# Bounds from the two-particle reduced Hamiltonian: 4 electrons in 4 orbitals of GaC⁻ at 1.62 Å

GaC⁻, with its nuclei 1.62 Å apart along z. We keep 4 electrons in 4 localized ROHF/def2-SVP orbitals of the triplet, and freeze the other 34. Filled in the mean field: 1 = πx(Ga–C). Half filled: 2 = sp(C), 3 = πy(Ga–C). Empty: 4 = πx*(Ga–C).

H = Σ h_pq E_pq + ½ Σ (pq|rs) (E_pq E_rs − δ_qr E_ps), where E_pq = a†_p↑ a_q↑ + a†_p↓ a_q↓. It is defined by these rounded integrals, in units of 10 millihartree, with h_pq = h_qp and (pq|rs) = (qp|rs) = (rs|pq). Any others are zero.
h11 = −123, h22 = −136, h33 = −132, h44 = −84, h14 = 30
(11|11) = 40, (11|22) = 39, (11|33) = 39, (11|44) = 34, (22|22) = 51, (22|33) = 43, (22|44) = 34, (33|33) = 46, (33|44) = 33, (44|44) = 33
(12|12) = 2, (13|13) = 2, (14|14) = 9, (23|23) = 3, (24|24) = 2, (34|34) = 1
(11|14) = −9, (22|14) = −12, (33|14) = −10, (44|14) = −4
(12|24) = −1, (13|34) = −1

Proved bounds are rounded outwards, and the gaps between them come from the printed numbers. Means, estimates and other approximate numbers below are rounded one at a time, so a list of them can miss its exact total in the last digit, and one that shows as zero may just be small. The bounds and gains that are used to compare choices come from unrounded coefficients, so a proof with rounded ones can differ from them. Choices that are combined are tuned again together, so their gains do not simply add.

The aim is to bound the lowest energy E of 4 electrons from below, with a proof that diagonalizes only a two-particle matrix.

## A trial state

H is small enough to diagonalize numerically, so we use the ground state and its energy to choose a short trial state, allowing up to nine configurations and 36 determinants in all. For an upper bound, mix these configurations, where |2↑↑0⟩ means a†_1↑ a†_1↓ a†_2↑ a†_3↑ acting on the vacuum, and so on:
φ1 = |2↑↑0⟩
φ2 = |0↑↑2⟩
φ3 = 2|↑↑↑↓⟩ − |↑↑↓↑⟩ − |↑↓↑↑⟩
The determinant |2↑↑0⟩ has the energy −2·123 − 136 − 132 + 40 + 2·39 + 2·39 + 43 − 2 − 2 − 3 = −282. By the Slater–Condon rules, the lower triangle of ⟨φi|H + 282|φj⟩ is
φ1: 0
φ2: 9, 50
φ3: −4, 14, 127
Take ψ = 20 φ1 − 4 φ2 + φ3. Then ⟨ψ|H + 282|ψ⟩ = −785 and ⟨ψ|ψ⟩ = 422, so E ≤ −282 − 785/422 ≤ −283.86.

## Putting every pair in the lowest pair state

Each of N particles belongs to N − 1 pairs, so H is the sum over all pairs of M/(N − 1), where M = h(1) + h(2) + (N − 1) v(1, 2) is Coleman's reduced Hamiltonian for two particles, and v is the repulsion. If M's lowest eigenvalue is m, then M − m is a sum of projectors on pair states, each of which contributes the square of an operator that removes a pair. There are N(N − 1)/2 pairs, so E ≥ N m/2.

Write s12 for the singlet pair state of orbitals 1 and 2, t12 for their triplets, and so on. The diagonal of M is 2 h_pp + (N − 1)(pp|pp) for s_pp, and h_pp + h_qq + (N − 1)((pp|qq) ± (pq|pq)) for s_pq and t_pq. All eigenvalues below include the off-diagonal elements too, and were bounded in exact arithmetic.

With N = 4 electrons, the diagonal is
s11 −126, s12 −136, s13 −132, s14 −78, s22 −119, s23 −130, s24 −112, s33 −126, s34 −114, s44 −69
t12 −148, t13 −144, t14 −132, t23 −148, t24 −124, t34 −120
Its lowest singlet and triplet eigenvalues are at least −139 and −148.37, so E ≥ −2·148.37 = −296.74.

The same can be done with the 4 holes. The completely filled state has the energy 70. Holes repel each other as electrons do, and their one-particle matrix is minus the Fock matrix of that state, h′_pq = −h_pq − Σ_r (2 (pq|rr) − (pr|rq)):
h′11 = −128, h′22 = −140, h′33 = −138, h′44 = −139, h′14 = 25

With N = 4 holes, the diagonal is
s11 −136, s12 −145, s13 −143, s14 −138, s22 −127, s23 −140, s24 −171, s33 −138, s34 −175, s44 −179
t12 −157, t13 −155, t14 −192, t23 −158, t24 −183, t34 −181
Its lowest singlet and triplet eigenvalues are at least −197.64 and −192, so E ≥ 70 − 2·197.64 = −325.28.

Electrons do better, so go on with electrons. The bound is still about 12.9 below the upper bound.

## Limits on how the pairs can be distributed

From now on let s12 and t12 also stand for the mean numbers of electron pairs in those states, and n1 for the mean number of electrons in orbital 1. Counting pairs gives 3 n1 = 2 s11 + Σ_q (s1q + t1q), over q ≠ 1. The bound lets all 6 pairs sit in one state, which fermions can't do. None of these quantities can be negative:
- 3 − Σ s, summed over all singlet states, which is half the excess of the total spin squared over its least value.
- 1 − n_p + s_pp, 2 − n_p − n_q + 2 s_pq and 6 − 3 n_p − 3 n_q + 2 t_pq, from squaring the operators that add a pair of electrons (the Q condition).
- n_p − 2 s_pp, n_p + s_pq − t_pq and 3 n_p − 3 s_pq − t_pq, from squaring the operators that flip a spin in p, or move a particle from p to q without or with a spin matrix (the G condition).
Subtracting any positive multiples of them from H only lowers it, and changes only the diagonal of M and a constant. Subtracting x s_pq or x t_pq lowers that element by 3x, and subtracting x n_p lowers each element by x for each of its particles in p.

Optimizing all 45 quantities together shows that they could raise the bound to about −286.78 (computed, not proved), and we look for a short proof that comes close to that. We add a few quantities at a time, and stop when the rest would close little of the gap to the upper bound.

## Round 1

The bound so far would be reached by about these numbers of pairs, after sharing out any under 0.1 among the rest:
t12 = 6
They imply n ≈ (2.00, 2.00, 0.00, 0.00), against (1.91, 1.00, 1.00, 0.09) in ψ. By itself a quantity can help only if it is negative for these numbers, and it can be used most heavily if it is nearly zero in ψ. Each table has a selection of the quantities not yet subtracted. Of those that are clearly negative, it has up to seven that are most negative compared with their effect on M, and any with Σ s. Of those that are clearly positive, it has the one that is smallest in ψ. The last column is what each quantity would add alone, with the best multiples (computed, not proved).

| quantity | for these numbers | in ψ | gain |
| --- | --- | --- | --- |
| 1 − n1 + s11 | −1.00 | 0.04 | 0.4 |
| 1 − n2 + s22 | −1.00 | 0.00 | 4.0 |
| 1 − n3 + s33 | 1.00 | 0.00 | 0.0 |
| 2 − n1 − n2 + 2 s12 | −2.00 | 0.04 | 0.7 |
| n1 + s12 − t12 | −4.00 | 0.95 | 0.7 |
| n2 + s12 − t12 | −4.00 | 0.04 | 0.5 |

Optimizing these together, and leaving out those that add little, leads us to subtract
5.5(1 − n2 + s22) + 4.6(1 − n3 + s33) + 1.6(n2 + s12 − t12)

This leaves the constant 10.1 to pay, and the diagonal of M becomes
s11 −126, s12 −136.9, s13 −127.4, s14 −78, s22 −127.7, s23 −121.5, s24 −108.1, s33 −130.6, s34 −109.4, s44 −69
t12 −139.3, t13 −139.4, t14 −132, t23 −139.5, t24 −120.1, t34 −115.4
Its lowest singlet and triplet eigenvalues are at least −139.6 and −139.77, so E ≥ −2·139.77 − 10.1 = −289.64.

## Round 2

The bound so far would be reached by about these numbers of pairs, after sharing out any under 0.1 among the rest:
s12 = 0.97, t12 = 1.99, t13 = 3.04
They imply n ≈ (2.00, 0.99, 1.01, 0.00).

| quantity | for these numbers | in ψ | gain |
| --- | --- | --- | --- |
| 1 − n1 + s11 | −1.00 | 0.04 | 0.1 |
| 3 n2 − 3 s12 − t12 | −1.94 | 0.14 | 0.1 |
| 2 − n1 − n3 + 2 s13 | −1.01 | 0.04 | 1.5 |
| n1 + s13 − t13 | −1.04 | 0.95 | 0.2 |
| n3 + s13 − t13 | −2.03 | 0.04 | 0.2 |
| n2 + s23 − t23 | 0.99 | 0.00 | 0.0 |

Optimizing these together with the ones subtracted earlier, and leaving out those that add little, leads us to subtract, in all,
2.4(1 − n1 + s11) + 5.2(1 − n2 + s22) + 1.6(n2 + s12 − t12) + 2(2 − n1 − n3 + 2 s13) + 2.2(n2 + s23 − t23)

This leaves the constant 11.6 to pay, and the diagonal of M becomes
s11 −124.4, s12 −135, s13 −137.6, s14 −73.6, s22 −131.8, s23 −133.2, s24 −110.6, s33 −122, s34 −112, s44 −69
t12 −137.4, t13 −137.6, t14 −127.6, t23 −138, t24 −122.6, t34 −118
Its lowest singlet and triplet eigenvalues are at least −137.97 and −138.05, so E ≥ −2·138.05 − 11.6 = −287.7.

## Round 3

This round allows every quantity subtracted earlier, including any since left out. With those, the best bound would be reached by about these numbers of pairs, after sharing out any under 0.1 among the rest:
s11 = 0.28, s12 = 0.15, s13 = 0.17, s22 = 0.65, t12 = 1.83, t13 = 1.23, t23 = 1.69
They imply n ≈ (1.31, 1.66, 1.03, 0.00).

| quantity | for these numbers | in ψ | gain |
| --- | --- | --- | --- |
| 2 − n1 − n2 + 2 s12 | −0.67 | 0.04 | 0.2 |
| n1 + s12 − t12 | −0.37 | 0.95 | 0.0 |
| 2 − n1 − n4 + 2 s14 | 0.69 | 0.01 | 0.0 |
| 2 − n2 − n3 + 2 s23 | −0.69 | 0.00 | 0.3 |
| n3 + s23 − t23 | −0.66 | 0.00 | 0.2 |

Optimizing these together with the ones subtracted earlier, and leaving out those that add little, leads us to subtract, in all,
0.4(1 − n1 + s11) + 4.6(1 − n2 + s22) + 1.7(1 − n3 + s33) + 1.6(n2 + s12 − t12) + 2(2 − n1 − n3 + 2 s13) + 3(2 − n2 − n3 + 2 s23)

This leaves the constant 16.7 to pay, and the diagonal of M becomes
s11 −122.4, s12 −132.4, s13 −134.9, s14 −75.6, s22 −120.8, s23 −135.3, s24 −106, s33 −117.7, s34 −107.3, s44 −69
t12 −134.8, t13 −134.9, t14 −129.6, t23 −135.3, t24 −118, t34 −113.3
Its lowest singlet and triplet eigenvalues are at least −135.3 and −135.32, so E ≥ −2·135.32 − 16.7 = −287.34.

## Round 4

This round allows every quantity subtracted earlier, including any since left out. With those, the best bound would be reached by about these numbers of pairs, after sharing out any under 0.1 among the rest:
s11 = 0.85, s12 = 0.44, s13 = 0.44, s44 = 0.15, t12 = 1.49, t13 = 1.57, t23 = 1.06
They imply n ≈ (1.88, 1.00, 1.02, 0.10).

| quantity | for these numbers | in ψ | gain |
| --- | --- | --- | --- |
| n1 − 2 s11 | 0.18 | 0.01 | 0.0 |
| n4 − 2 s44 | −0.20 | 0.01 | 0.5 |
| n3 + s13 − t13 | −0.11 | 0.04 | 0.1 |

Optimizing these together with the ones subtracted earlier, and leaving out those that add little, leads us to subtract, in all,
1.4(1 − n1 + s11) + 5.4(1 − n2 + s22) + 2.2(1 − n3 + s33) + 4.9(n4 − 2 s44) + 1.5(n2 + s12 − t12) + 2(2 − n1 − n3 + 2 s13) + 3(2 − n2 − n3 + 2 s23)

This leaves the constant 19 to pay, and the diagonal of M becomes
s11 −123.4, s12 −130.2, s13 −133.4, s14 −79.5, s22 −121.4, s23 −133.9, s24 −110, s33 −118.2, s34 −111.7, s44 −49.4
t12 −133.2, t13 −133.4, t14 −133.5, t23 −133.9, t24 −122, t34 −117.7
Its lowest singlet and triplet eigenvalues are at least −133.94 and −133.96, so E ≥ −2·133.96 − 19 = −286.92.

## Where the slack is

As we saw, all the quantities together give about −286.78. They only change the diagonal of M. The full D, Q and G conditions, whose squares also mix different orbitals, would give about −284.14 with the same limit on the spin (both computed, not proved).

The lower bound is at most 3.06 below the upper bound. Evaluating each nonnegative part in ψ shows where that slack lies.

| part | slack |
| --- | --- |
| 1.4(1 − n1 + s11) | 0.05 |
| 5.4(1 − n2 + s22) | 0.00 |
| 2.2(1 − n3 + s33) | 0.00 |
| 4.9(n4 − 2 s44) | 0.07 |
| 1.5(n2 + s12 − t12) | 0.06 |
| 2(2 − n1 − n3 + 2 s13) | 0.08 |
| 3(2 − n2 − n3 + 2 s23) | 0.00 |
| the pairs above the lowest eigenvalue of M | 2.80 |

## Result

So −286.92 ≤ E ≤ −283.86 is proved for this Hamiltonian. The window is 3.06 wide (about 31 millihartree). Diagonalizing in floating point gives E ≈ −283.91, which isn't part of the proof.

# The same method for one Ga–C π bond and two unpaired electrons of GaC⁻ at 3.00 Å

GaC⁻, with its nuclei 3.00 Å apart along z. We keep 4 electrons in 4 localized ROHF/def2-SVP orbitals of the triplet, and freeze the other 34. Filled in the mean field: 1 = πx(Ga–C). Half filled: 2 = pz(C), 3 = py(C). Empty: 4 = πx*(Ga–C).

H = Σ h_pq E_pq + ½ Σ (pq|rs) (E_pq E_rs − δ_qr E_ps), where E_pq = a†_p↑ a_q↑ + a†_p↓ a_q↓. It is defined by these rounded integrals, in units of 10 millihartree, with h_pq = h_qp and (pq|rs) = (qp|rs) = (rs|pq). Any others are zero.
h11 = −66, h22 = −112, h33 = −112, h44 = −100, h14 = 24
(11|11) = 24, (11|22) = 23, (11|33) = 22, (11|44) = 24, (22|22) = 53, (22|33) = 49, (22|44) = 44, (33|33) = 56, (33|44) = 45, (44|44) = 45
(12|12) = 1, (13|13) = 1, (14|14) = 8, (23|23) = 3, (24|24) = 2, (34|34) = 2
(11|14) = 1, (22|14) = −12, (33|14) = −13, (44|14) = −12
(12|24) = −1, (13|34) = −1

The aim is to bound the lowest energy E of 4 electrons from below, with a proof that diagonalizes only a two-particle matrix.

## A trial state

H is small enough to diagonalize numerically, so we use the ground state and its energy to choose a short trial state, allowing up to nine configurations and 36 determinants in all. For an upper bound, mix these configurations, where |2↑↑0⟩ means a†_1↑ a†_1↓ a†_2↑ a†_3↑ acting on the vacuum, and so on:
φ1 = |2↑↑0⟩
φ2 = |0↑↑2⟩
φ3 = |↑↑↓↑⟩ + |↑↓↑↑⟩ − 2|↓↑↑↑⟩
The determinant |2↑↑0⟩ has the energy −2·66 − 112 − 112 + 24 + 2·23 + 2·22 + 49 − 1 − 1 − 3 = −198. By the Slater–Condon rules, the lower triangle of ⟨φi|H + 198|φj⟩ is
φ1: 0
φ2: 8, 39
φ3: 6, −28, 42
Take ψ = 10 φ1 − 3 φ2 − 2 φ3. Then ⟨ψ|H + 198|ψ⟩ = −537 and ⟨ψ|ψ⟩ = 133, so E ≤ −198 − 537/133 ≤ −202.03.

## Putting every pair in the lowest pair state

All eigenvalues below include the off-diagonal elements too, and were bounded in exact arithmetic.

With N = 4 electrons, the diagonal is
s11 −60, s12 −106, s13 −109, s14 −70, s22 −65, s23 −68, s24 −74, s33 −56, s34 −71, s44 −65
t12 −112, t13 −115, t14 −118, t23 −86, t24 −86, t34 −83
Its lowest singlet and triplet eigenvalues are at least −118.93 and −119, so E ≥ −2·119 = −238.

The same can be done with the 4 holes. The completely filled state has the energy 192. Holes repel each other as electrons do, and their one-particle matrix is minus the Fock matrix of that state, h′_pq = −h_pq − Σ_r (2 (pq|rr) − (pr|rq)):
h′11 = −86, h′22 = −167, h′33 = −170, h′44 = −159, h′14 = 35

With N = 4 holes, the diagonal is
s11 −100, s12 −181, s13 −187, s14 −149, s22 −175, s23 −181, s24 −188, s33 −172, s34 −188, s44 −183
t12 −187, t13 −193, t14 −197, t23 −199, t24 −200, t34 −200
Its lowest singlet and triplet eigenvalues are at least −198.96 and −200.31, so E ≥ 192 − 2·200.31 = −208.62.

Holes do better, so go on with holes. The bound is still about 6.6 below the upper bound.

## Limits on how the pairs can be distributed

From now on let s12 and t12 also stand for the mean numbers of hole pairs in those states, and n1 for the mean number of holes in orbital 1. Counting pairs gives 3 n1 = 2 s11 + Σ_q (s1q + t1q), over q ≠ 1. None of these quantities can be negative:
- 3 − Σ s, summed over all singlet states, which is half the excess of the total spin squared over its least value.
- 1 − n_p + s_pp, 2 − n_p − n_q + 2 s_pq and 6 − 3 n_p − 3 n_q + 2 t_pq, from squaring the operators that add a pair of holes (the D condition).
- n_p − 2 s_pp, n_p + s_pq − t_pq and 3 n_p − 3 s_pq − t_pq, from squaring the operators that flip a spin in p, or move a particle from p to q without or with a spin matrix (the G condition).
Subtracting x s_pq or x t_pq lowers that element by 3x, and subtracting x n_p lowers each element by x for each of its particles in p.

Optimizing all 45 quantities together shows that they could raise the bound to about −204.68 (computed, not proved), and we look for a short proof that comes close to that.

## Round 1

The bound so far would be reached by about these numbers of pairs, after sharing out any under 0.1 among the rest:
t12 = 0.13, t24 = 5.87
They imply n ≈ (0.04, 2.00, 0.00, 1.96), against (0.32, 1.00, 1.00, 1.68) in ψ. The last column is what each quantity would add alone, with the best multiples (computed, not proved).

| quantity | for these numbers | in ψ | gain |
| --- | --- | --- | --- |
| 1 − n2 + s22 | −1.00 | 0.00 | 0.2 |
| 1 − n3 + s33 | 1.00 | 0.00 | 0.0 |
| 1 − n4 + s44 | −0.96 | 0.07 | 1.0 |
| 2 − n1 − n2 + 2 s12 | −0.04 | 1.02 | 0.0 |
| n1 + s12 − t12 | −0.09 | 0.34 | 0.1 |
| 2 − n2 − n4 + 2 s24 | −1.96 | 0.10 | 0.3 |
| n2 + s24 − t24 | −3.87 | 0.10 | 0.3 |
| n4 + s24 − t24 | −3.91 | 0.78 | 0.2 |

Optimizing these together, and leaving out those that add little, leads us to subtract
1.7(1 − n3 + s33) + 1.9(2 − n2 − n4 + 2 s24)

This leaves the constant 5.5 to pay, and the diagonal of M becomes
s11 −100, s12 −179.1, s13 −185.3, s14 −147.1, s22 −171.2, s23 −177.4, s24 −195.6, s33 −173.7, s34 −184.4, s44 −179.2
t12 −185.1, t13 −191.3, t14 −195.1, t23 −195.4, t24 −196.2, t34 −196.4
Its lowest singlet and triplet eigenvalues are at least −196.52 and −196.59, so E ≥ 192 − 2·196.59 − 5.5 = −206.68.

## Round 2

The bound so far would be reached by about these numbers of pairs, after sharing out any under 0.1 among the rest:
s24 = 0.47, t13 = 0.11, t24 = 2.48, t34 = 2.94
They imply n ≈ (0.04, 0.98, 1.02, 1.96).

| quantity | for these numbers | in ψ | gain |
| --- | --- | --- | --- |
| 1 − n4 + s44 | −0.96 | 0.07 | 0.1 |
| n1 + s13 − t13 | −0.07 | 0.34 | 0.0 |
| n2 + s23 − t23 | 0.98 | 0.00 | 0.0 |
| n2 + s24 − t24 | −1.03 | 0.10 | 0.1 |
| 3 n2 − 3 s24 − t24 | −0.94 | 0.53 | 0.2 |
| 2 − n3 − n4 + 2 s34 | −0.98 | 0.10 | 1.1 |
| n3 + s34 − t34 | −1.92 | 0.10 | 0.8 |
| n4 + s34 − t34 | −0.98 | 0.78 | 0.4 |

Optimizing these together with the ones subtracted earlier, and leaving out those that add little, leads us to subtract, in all,
1.1(n2 + s23 − t23) + 0.7(2 − n2 − n4 + 2 s24) + 1.2(n2 + s24 − t24) + 0.7(2 − n3 − n4 + 2 s34) + 0.5(n3 + s34 − t34)

This leaves the constant 2.8 to pay, and the diagonal of M becomes
s11 −100, s12 −182.6, s13 −186.8, s14 −147.6, s22 −178.2, s23 −185.7, s24 −196, s33 −171.6, s34 −192.1, s44 −180.2
t12 −188.6, t13 −192.8, t14 −195.6, t23 −197.1, t24 −196.6, t34 −196.9
Its lowest singlet and triplet eigenvalues are at least −197.12 and −197.14, so E ≥ 192 − 2·197.14 − 2.8 = −205.08.

## Where the slack is

As we saw, all the quantities together give about −204.68. They only change the diagonal of M. The full D, Q and G conditions, whose squares also mix different orbitals, would give about −202.57 with the same limit on the spin (both computed, not proved).

The lower bound is at most 3.05 below the upper bound.

| part | slack |
| --- | --- |
| 1.1(n2 + s23 − t23) | 0.00 |
| 0.7(2 − n2 − n4 + 2 s24) | 0.07 |
| 1.2(n2 + s24 − t24) | 0.12 |
| 0.7(2 − n3 − n4 + 2 s34) | 0.07 |
| 0.5(n3 + s34 − t34) | 0.05 |
| the pairs above the lowest eigenvalue of M | 2.74 |

## Result

So −205.08 ≤ E ≤ −202.03 is proved for this Hamiltonian. The window is 3.05 wide (about 31 millihartree). Diagonalizing in floating point gives E ≈ −202.14, which isn't part of the proof.

# The same method for 4 electrons in 4 orbitals of GaC⁻ at 3.60 Å

GaC⁻, with its nuclei 3.60 Å apart along z. We keep 4 electrons in 4 localized ROHF/def2-SVP orbitals of the triplet, and freeze the other 34. Filled in the mean field: 1 = px(Ga). Half filled: 2 = pz(C), 3 = py(C). Empty: 4 = px(C).

H = Σ h_pq E_pq + ½ Σ (pq|rs) (E_pq E_rs − δ_qr E_ps), where E_pq = a†_p↑ a_q↑ + a†_p↓ a_q↓. It is defined by these rounded integrals, in units of 10 millihartree, with h_pq = h_qp and (pq|rs) = (qp|rs) = (rs|pq). Any others are zero.
h11 = −56, h22 = −109, h33 = −108, h44 = −102, h14 = −18
(11|11) = 24, (11|22) = 18, (11|33) = 17, (11|44) = 19, (22|22) = 56, (22|33) = 51, (22|44) = 48, (33|33) = 57, (33|44) = 48, (44|44) = 51
(14|14) = 5, (23|23) = 3, (24|24) = 3, (34|34) = 3
(11|14) = −3, (22|14) = 11, (33|14) = 11, (44|14) = 11
(12|24) = 1, (13|34) = 1

The aim is to bound the lowest energy E of 4 electrons from below, with a proof that diagonalizes only a two-particle matrix.

## A trial state

H is small enough to diagonalize numerically, so we use the ground state and its energy to choose a short trial state, allowing up to nine configurations and 36 determinants in all. For an upper bound, mix these configurations, where |2↑↑0⟩ means a†_1↑ a†_1↓ a†_2↑ a†_3↑ acting on the vacuum, and so on:
φ1 = |2↑↑0⟩
φ2 = |↑↑↓↑⟩ + |↑↓↑↑⟩ − 2|↓↑↑↑⟩
φ3 = |0↑↑2⟩
The determinant |2↑↑0⟩ has the energy −2·56 − 109 − 108 + 24 + 2·18 + 2·17 + 51 − 3 = −187. By the Slater–Condon rules, the lower triangle of ⟨φi|H + 187|φj⟩ is
φ1: 0
φ2: −4, 20
φ3: 5, 32, 51
Take ψ = 10 φ1 + 4 φ2 − 3 φ3. Then ⟨ψ|H + 187|ψ⟩ = −609 and ⟨ψ|ψ⟩ = 205, so E ≤ −187 − 609/205 ≤ −189.97.

## Putting every pair in the lowest pair state

All eigenvalues below include the off-diagonal elements too, and were bounded in exact arithmetic.

With N = 4 electrons, the diagonal is
s11 −40, s12 −111, s13 −113, s14 −86, s22 −50, s23 −55, s24 −58, s33 −45, s34 −57, s44 −51
t12 −111, t13 −113, t14 −116, t23 −73, t24 −76, t34 −75
Its lowest singlet and triplet eigenvalues are at least −118.29 and −116.48, so E ≥ −2·118.29 = −236.58.

The same can be done with the 4 holes. The completely filled state has the energy 214. Holes repel each other as electrons do, and their one-particle matrix is minus the Fock matrix of that state, h′_pq = −h_pq − Σ_r (2 (pq|rr) − (pr|rq)):
h′11 = −71, h′22 = −175, h′33 = −175, h′44 = −168, h′14 = −32

With N = 4 holes, the diagonal is
s11 −70, s12 −192, s13 −195, s14 −167, s22 −182, s23 −188, s24 −190, s33 −179, s34 −190, s44 −183
t12 −192, t13 −195, t14 −197, t23 −206, t24 −208, t34 −208
Its lowest singlet and triplet eigenvalues are at least −198.34 and −208.31, so E ≥ 214 − 2·208.31 = −202.62.

Holes do better, so go on with holes. The bound is still about 12.7 below the upper bound.

## Limits on how the pairs can be distributed

From now on let s12 and t12 also stand for the mean numbers of hole pairs in those states, and n1 for the mean number of holes in orbital 1. Counting pairs gives 3 n1 = 2 s11 + Σ_q (s1q + t1q), over q ≠ 1. None of these quantities can be negative:
- 3 − Σ s, summed over all singlet states, which is half the excess of the total spin squared over its least value.
- 1 − n_p + s_pp, 2 − n_p − n_q + 2 s_pq and 6 − 3 n_p − 3 n_q + 2 t_pq, from squaring the operators that add a pair of holes (the D condition).
- n_p − 2 s_pp, n_p + s_pq − t_pq and 3 n_p − 3 s_pq − t_pq, from squaring the operators that flip a spin in p, or move a particle from p to q without or with a spin matrix (the G condition).
Subtracting x s_pq or x t_pq lowers that element by 3x, and subtracting x n_p lowers each element by x for each of its particles in p.

Optimizing all 45 quantities together shows that they could raise the bound to about −193.27 (computed, not proved), and we look for a short proof that comes close to that.

## Round 1

The bound so far would be reached by about these numbers of pairs, after sharing out any under 0.1 among the rest:
t13 = 0.13, t34 = 5.87
They imply n ≈ (0.04, 0.00, 2.00, 1.96), against (0.56, 1.00, 1.00, 1.44) in ψ. The last column is what each quantity would add alone, with the best multiples (computed, not proved).

| quantity | for these numbers | in ψ | gain |
| --- | --- | --- | --- |
| 1 − n2 + s22 | 1.00 | 0.00 | 0.0 |
| 1 − n3 + s33 | −1.00 | 0.00 | 0.1 |
| 1 − n4 + s44 | −0.96 | 0.04 | 2.2 |
| 2 − n1 − n3 + 2 s13 | −0.04 | 1.19 | 0.0 |
| n1 + s13 − t13 | −0.09 | 0.75 | 0.1 |
| 2 − n3 − n4 + 2 s34 | −1.96 | 0.12 | 0.1 |
| n3 + s34 − t34 | −3.87 | 0.12 | 0.1 |
| n4 + s34 − t34 | −3.91 | 0.57 | 0.1 |

Optimizing these together, and leaving out those that add little, leads us to subtract
5(1 − n2 + s22) + 2.6(1 − n3 + s33) + 5(1 − n4 + s44) + 2.6(2 − n3 − n4 + 2 s34)

This leaves the constant 17.8 to pay, and the diagonal of M becomes
s11 −70, s12 −187, s13 −189.8, s14 −159.4, s22 −187, s23 −177.8, s24 −177.4, s33 −176.4, s34 −192.8, s44 −182.8
t12 −187, t13 −189.8, t14 −189.4, t23 −195.8, t24 −195.4, t34 −195.2
Its lowest singlet and triplet eigenvalues are at least −195.85 and −195.87, so E ≥ 214 − 2·195.87 − 17.8 = −195.54.

## Round 2

The bound so far would be reached by about these numbers of pairs, after sharing out any under 0.1 among the rest:
s13 = 0.11, s14 = 0.14, s22 = 0.32, s34 = 0.25, s44 = 0.5, t13 = 0.14, t23 = 1.34, t24 = 1.96, t34 = 1.24
They imply n ≈ (0.13, 1.31, 1.03, 1.53).

| quantity | for these numbers | in ψ | gain |
| --- | --- | --- | --- |
| 3 n1 − 3 s13 − t13 | −0.08 | 0.37 | 0.0 |
| 2 − n1 − n4 + 2 s14 | 0.62 | 0.31 | 0.0 |
| 2 − n2 − n3 + 2 s23 | −0.34 | 0.00 | 0.4 |
| n3 + s23 − t23 | −0.31 | 0.00 | 0.2 |
| 2 − n2 − n4 + 2 s24 | −0.84 | 0.12 | 1.8 |
| n2 + s24 − t24 | −0.65 | 0.12 | 0.8 |
| n4 + s24 − t24 | −0.43 | 0.57 | 0.3 |

Optimizing these together with the ones subtracted earlier, and leaving out those that add little, leads us to subtract, in all,
1.1(1 − n2 + s22) + 3(1 − n3 + s33) + 5.1(1 − n4 + s44) + 2.1(2 − n2 − n3 + 2 s23) + 0.9(n3 + s23 − t23) + 1.4(2 − n2 − n4 + 2 s24) + 1.1(n2 + s24 − t24) + 2.6(2 − n3 − n4 + 2 s34)

This leaves the constant 21.4 to pay, and the diagonal of M becomes
s11 −70, s12 −188.5, s13 −188.2, s14 −157.9, s22 −178.3, s23 −193, s24 −189.1, s33 −174.4, s34 −189.7, s44 −180.1
t12 −188.5, t13 −188.2, t14 −187.9, t23 −193, t24 −192.1, t34 −192.1
Its lowest singlet and triplet eigenvalues are at least −193.03 and −193, so E ≥ 214 − 2·193.03 − 21.4 = −193.46.

## Where the slack is

As we saw, all the quantities together give about −193.27. They only change the diagonal of M. The full D, Q and G conditions, whose squares also mix different orbitals, would give about −190.38 with the same limit on the spin (both computed, not proved).

The lower bound is at most 3.49 below the upper bound.

| part | slack |
| --- | --- |
| 1.1(1 − n2 + s22) | 0.00 |
| 3(1 − n3 + s33) | 0.00 |
| 5.1(1 − n4 + s44) | 0.22 |
| 2.1(2 − n2 − n3 + 2 s23) | 0.00 |
| 0.9(n3 + s23 − t23) | 0.00 |
| 1.4(2 − n2 − n4 + 2 s24) | 0.17 |
| 1.1(n2 + s24 − t24) | 0.13 |
| 2.6(2 − n3 − n4 + 2 s34) | 0.32 |
| the pairs above the lowest eigenvalue of M | 2.64 |
| rounding of the total and of the rows above | 0.01 |

## Result

So −193.46 ≤ E ≤ −189.97 is proved for this Hamiltonian. The window is 3.49 wide (about 35 millihartree). Diagonalizing in floating point gives E ≈ −190.14, which isn't part of the proof.